Contact forces on a line: energy bounds for AAABBB with masses 1 : 3

Particles on a continuous line, at zero total momentum, have H = Σpᵢ²/2mᵢ − Σgᵢⱼ δ(xᵢ − xⱼ), with ħ = 1, masses m_A = 1 and m_B = 3, and couplings g_AA = 0, g_AB = 2 and g_BB = 1. Like particles are bosons. Bound the bottom E of the spectrum of AAABBB, and test its stability.

Bounds given as decimals are rounded outwards (lower ones down, upper ones up), and decimal values of ε down. Percentages come from the printed numbers.

Pairs. If the kinetic energy is shared out as Σaᵢⱼpᵢⱼ², with pᵢⱼ conjugate to xᵢ − xⱼ, each attractive pair contributes at least −g²/4a. With μ the reduced mass, the naive a = 1/(10μ) drops the pairs' overall motion, and Hall and Post's a = (mᵢ + mⱼ)/(2μΣm) does not. Their optimized version also mixes spectators' momenta into each pᵢⱼ (particles are numbered alphabetically). Percentages are gaps to the best upper bound, relative to its size.
The attractive pairs AB and BB get a = (2/15, 1/15) and E ≥ 9 × (−15/2) + 3 × (−15/4) = −315/4 (159%), or a = (2/9, 1/6) and E ≥ 9 × (−9/2) + 3 × (−3/2) = −45 (48%). With p₁₄ = (p₁ − p₄)/2 − (19/74)(p₂ + p₃) − (43/222)(p₅ + p₆) and p₄₅ = (p₄ − p₅)/2, the shares can be a = (0.29099, 0.11301), rounded down, and E ≥ −37.57 (23%).

Orderings. Cut space into the orderings of the particles, and split each contact's g into shares y and y′ for the two orderings that meet there. In one ordering, give the particles numbers u that step up by y from left to right. Completing the squares |∂ᵢΨ + 2mᵢuᵢΨ|², with Σmu shifted to 0, absorbs those shares and leaves the energy ε = −2[Σmu² − (Σmu)²/Σm], so E ≥ min ε. One choice is y = g/2. Another is Barta's, 2mᵢuᵢ = −∂ᵢ ln ψ for ψ = exp(−Σκᵢⱼ|xᵢ − xⱼ|) with κ = μg, and then ε is ψ's local energy. Mirror images are counted together.
Here κ = 0 (AA), 3/2 (AB) and 3/2 (BB).
ordering | ε for y = g/2 | 2mu from ψ | its ε
AAABBB | −105/8 | −9/2, −9/2, −9/2, 3/2, 9/2, 15/2 | −87/2
AABABB | −995/24 | −9/2, −9/2, −3/2, −3/2, 9/2, 15/2 | −69/2
AABBAB | −851/24 | −9/2, −9/2, −3/2, 3/2, 3/2, 15/2 | −63/2
AABBBA | −129/8 | −9/2, −9/2, −3/2, 3/2, 9/2, 9/2 | −69/2
ABAABB | −779/24 | −9/2, −9/2, −3/2, −3/2, 9/2, 15/2 | −57/2
ABABAB | −137/2 | −9/2, −9/2, −3/2, 3/2, 3/2, 15/2 | −51/2
ABABBA | −251/6 | −9/2, −9/2, −3/2, 3/2, 9/2, 9/2 | −57/2
ABBAAB | −179/6 | −9/2, −9/2, −3/2, 3/2, 3/2, 15/2 | −51/2
BAAABB | −177/8 | −15/2, −3/2, −3/2, −3/2, 9/2, 15/2 | −51/2
BAABAB | −323/6 | −15/2, −3/2, −3/2, 3/2, 3/2, 15/2 | −45/2
Halving is limited by ABABAB, where u = (0, 1, 2, 3, 4, 5) and E ≥ −2[125 − 33²/12] = −137/2 (125%). Barta's choice is limited by AAABBB, and gives E ≥ −87/2 (43%).

Best shares. Maximizing min ε, with y + y′ ≥ g at each contact, is a convex problem, whose solution is rounded here. The last column compares its multipliers with the orderings' probabilities in the best one-term trial state, each rounded so that they add up to 1.
ordering | y | ε | probability
AAABBB | 0, 0, 1.978, 0.5, 0.5 | −30.64 | 0.093 / 0.077
AABABB | 0, 1.528, 0.022, 1.205, 0.5 | −30.61 | 0.094 / 0.084
AABBAB | 0, 1.643, 0.5, 0.795, 0.478 | −30.63 | 0.112 / 0.107
AABBBA | 0, 1.763, 0.5, 0.5, 1.522 | −30.62 | 0.206 / 0.198
ABAABB | 1.139, 0.472, 0, 1.343, 0.5 | −30.63 | 0.073 / 0.075
ABABAB | 1.219, 0.357, 0.841, 0.657, 0.575 | −30.64 | 0.088 / 0.095
ABABBA | 1.311, 0.237, 1, 0.5, 1.425 | −30.63 | 0.170 / 0.177
ABBAAB | 1.328, 0.5, 1.159, 0, 0.689 | −30.63 | 0.086 / 0.095
BAAABB | 0.861, 0, 0, 1.466, 0.5 | −30.62 | 0.035 / 0.041
BAABAB | 0.781, 0, 1, 0.534, 0.672 | −30.64 | 0.043 / 0.051
So E ≥ −30.64, and with six decimals in y, E ≥ −30.63 (0.66%, 0.1 s).

Upper bounds. The state exp(−Σ c × gap between neighbours) is continuous if each rate c depends only on the two groups that the gap separates, and an ordering then has weight Π1/c, as does its mirror image.
Barta's ψ has c = 9/2 (A|AABBB), 15/2 (B|AAABB), 9 (AA|ABBB), 9 (AB|AABB), 12 (BB|AAAB), 27/2 (AAA|BBB) and 21/2 (AAB|ABB), and the weighted mean of its ε gives E ≤ −30.11. Rates (4.3, 8, 8.5, 9.5, 12, 12, 11) give −30.35, and a sum of six such terms gives −30.43 (10 s).

Result. The same method bounds the fragments, whose energies are the break-up thresholds. For the whole cluster, −30.63 ≤ E ≤ −30.43. The thresholds obey E(AABBB) ≥ −20.85, E(AAABB) ≥ −14.76, E(ABBB) + E(AA) ≥ −11.56 and E(AABB) + E(AB) ≥ −11.33, and the rest are no lower than the last, so AAABBB is stable by at least 9.5.